Stability against breakup of charges (−1, +2, +2, −1, −1) of masses (10, 3, 1.5, 1, 1) in a plane

Five point charges move in a continuous plane, with H = Σ pᵢ²/2mᵢ + Σᵢ<ⱼ qᵢqⱼ/rᵢⱼ and ħ = 1. Particles 1 to 5 have charges −1, +2, +2, −1, −1 and masses 10, 3, 1.5, 1, 1. E is the bottom of the spectrum, at zero total momentum, with identical particles symmetric in space. Labels such as 12 name groups of particles. Is there a bound state, and by how much?

All bounds are rounded outwards (lower ones down, upper ones up), with T and the required −V rounded up. Percentages come from the printed numbers and, except the first trial function's, are rounded down.

By the HVZ theorem the continuum starts at the lowest breakup into two fragments. A trial energy proves binding only against lower bounds on those. A fragment with no attraction counts as 0, and a pair with attraction −g/r and ν = 1/mᵢ + 1/mⱼ has −2g²/ν. Triples are bounded below by a verified local energy (Barta) or by their pairs, and quadruples by a splitting into triples. Upper bounds come from Gaussians or from their own breakups. Rounded outwards:
12: g = 2, ν = 13/30, energy [−18.4616, −18.4615]
13: g = 2, ν = 23/30, energy [−10.4348, −10.4347]
24, 25: g = 2, ν = 4/3, energy −6
34, 35: g = 2, ν = 5/3, energy −4.8
123: [−18.4911, −18.4615], not shown to be below its pair 12
124, 125: [−20.5653, −20.4456], at least 10% below its pair 12
134, 135: [−12.3866, −12.3400], at least 18% below its pair 13
234, 235: [−6.0120, −6.0000], not shown to be below its pair 24
245: [−8.9317, −8.9021], at least 48% below its pair 24
345: [−7.1999, −7.1738], at least 49% below its pair 34
1234, 1235: [−23.8987, −23.2615]
1245: [−21.1480, −20.7043]
1345: [−13.1653, −12.6109]
2345: [−12.4449, −10.8000]

The breakups, up to symmetry, are:
fragments | their charges | energy
345 + 12 | 0, +1 | [−25.6615, −25.6353]
124 + 35 | 0, +1 | [−25.3653, −25.2456]
1234 + 5 | +2, −1 | [−23.8987, −23.2615]
1245 + 3 | −1, +2 | [−21.1480, −20.7043]
245 + 13 | 0, +1 | [−19.3665, −19.3368]
123 + 45 | +3, −2 | [−18.4911, −18.4615]
134 + 25 | 0, +1 | [−18.3866, −18.3400]
1345 + 2 | −1, +2 | [−13.1653, −12.6109]
2345 + 1 | +2, −1 | [−12.4449, −10.8000]
234 + 15 | +3, −2 | [−6.0120, −6.0000]
145 + 23 | −3, +4 | 0
The lowest is 345 + 12.

A first trial function is exp(−Σ aᵢⱼrᵢⱼ²), with a₁₂ = 33, a₁₃ = 0.072, a₂₄ = a₂₅ = 0.024, a₃₄ = a₃₅ = 1.5 and the rest zero. Its kinetic energy is Σaν ≈ (33 × 13/30 + 0.072 × 23/30 + 2 × 0.024 × 4/3 + 2 × 1.5 × 5/3) ≈ 19.42. Each ⟨1/r⟩ is √(2π/Ω), where Ω is the pair's resistance in a network of conductances aᵢⱼ: Ω₁₂ = 0.03028, Ω₁₃ = 8.391, Ω₁₄ = Ω₁₅ = 8.785, Ω₂₃ = 8.397, Ω₂₄ = Ω₂₅ = 8.791, Ω₃₄ = Ω₃₅ = 0.6583, Ω₄₅ = 1.312. The potential energy is −2 × 14.40 − 2 × 0.8653 + 2 × 0.8457 + 4 × 0.8650 − 4 × 0.8454 − 4 × 3.089 + 2.188 ≈ −38.93. The total, about −19.51, is 24% short of −25.6615.

Sums of such Gaussians, symmetrized and with every aᵢⱼ locally optimized as a random search adds terms, under a growing cap on their widths, give in ball arithmetic the upper bounds U. Margins are relative, and rounded down.
Gaussians | U | margin below −25.6615 | below −25.6353 (no proof) | seconds
1 | −20.41 | −20.5% | −20.4% | 0.1
4 | −24.95 | −2.78% | −2.68% | 0.5
12 | −25.85 | 0.734% | 0.837% | 1.1
35 | −26.3436 | 2.65% | 2.76% | 2.6
100 | −26.4543 | 3.08% | 3.19% | 7.2
300 | −26.4749 | 3.16% | 3.27% | 34

U first passes −25.6615 with 12 Gaussians. The system is bound, by at least 0.813. A separate splitting of H into triples gives E ≥ −32.586, so the binding energy is at most 6.96.

In the last trial state (⟨1/r⟩ is rounded so as to raise the energy, and ⟨r⟩ is uncertified):
pairs | qᵢqⱼ | ⟨1/r⟩ | ⟨r⟩ | ⟨r⟩ of the pair alone
12 | −2 | 17.808 | 0.115 | 0.108
13 | −2 | 2.4636 | 0.695 | 0.192
14, 15 | +1 | 2.9409 | 0.618 | –
23 | +4 | 2.0633 | 0.708 | –
24, 25 | −2 | 3.2000 | 0.619 | 0.333
34, 35 | −2 | 4.0281 | 0.513 | 0.417
45 | +1 | 2.3723 | 0.689 | –
Its potential energy is thus V ≤ −52.948, and its kinetic energy is found to be T ≤ 41.008/m₁ + 41.213/m₂ + 4.2110/m₃ + 2.9148/m₄ + 2.9148/m₅. For other masses the same state, best dilated, gives E ≤ −V²/(4T). That proves binding if it's below each breakup whose fragments don't have opposite charges, since a 1/r tail binds any that do. For a fragment of three or more, lighter particles keep the lower bound, and ones f times as heavy at worst multiply it by f. For example:
change | T | E ≤ | those breakups ≥ | verdict
m₁ × 0.8 | 27.501 | −25.485 | −25.366 (124 + 35) | bound
m₁ × 1.25 | 25.656 | −27.318 | −30.507 (124 + 35) | undecided
m₂ × 0.8 | 29.910 | −23.432 | −25.366 (124 + 35) | undecided
m₂ × 1.25 | 23.728 | −29.537 | −30.507 (124 + 35) | undecided
m₃ × 0.8 | 27.178 | −25.788 | −25.662 (12 + 345) | bound
m₃ × 1.25 | 25.914 | −27.046 | −27.462 (12 + 345) | undecided
m₄ × 0.8 | 27.205 | −25.762 | −25.662 (12 + 345) | bound
m₄ × 1.25 | 25.893 | −27.068 | −30.507 (124 + 35) | undecided
m₄ and m₅ × 0.8 | 27.933 | −25.091 | −25.662 (12 + 345) | undecided
m₄ and m₅ × 1.25 | 25.310 | −27.691 | −31.162 (124 + 35) | undecided
At the original masses it's enough that −V ≥ 52.132 > √(4 × 26.476 × 25.6615). The repulsions add up to at most 16.51 and can only raise thresholds, so they could all be 4.9% stronger.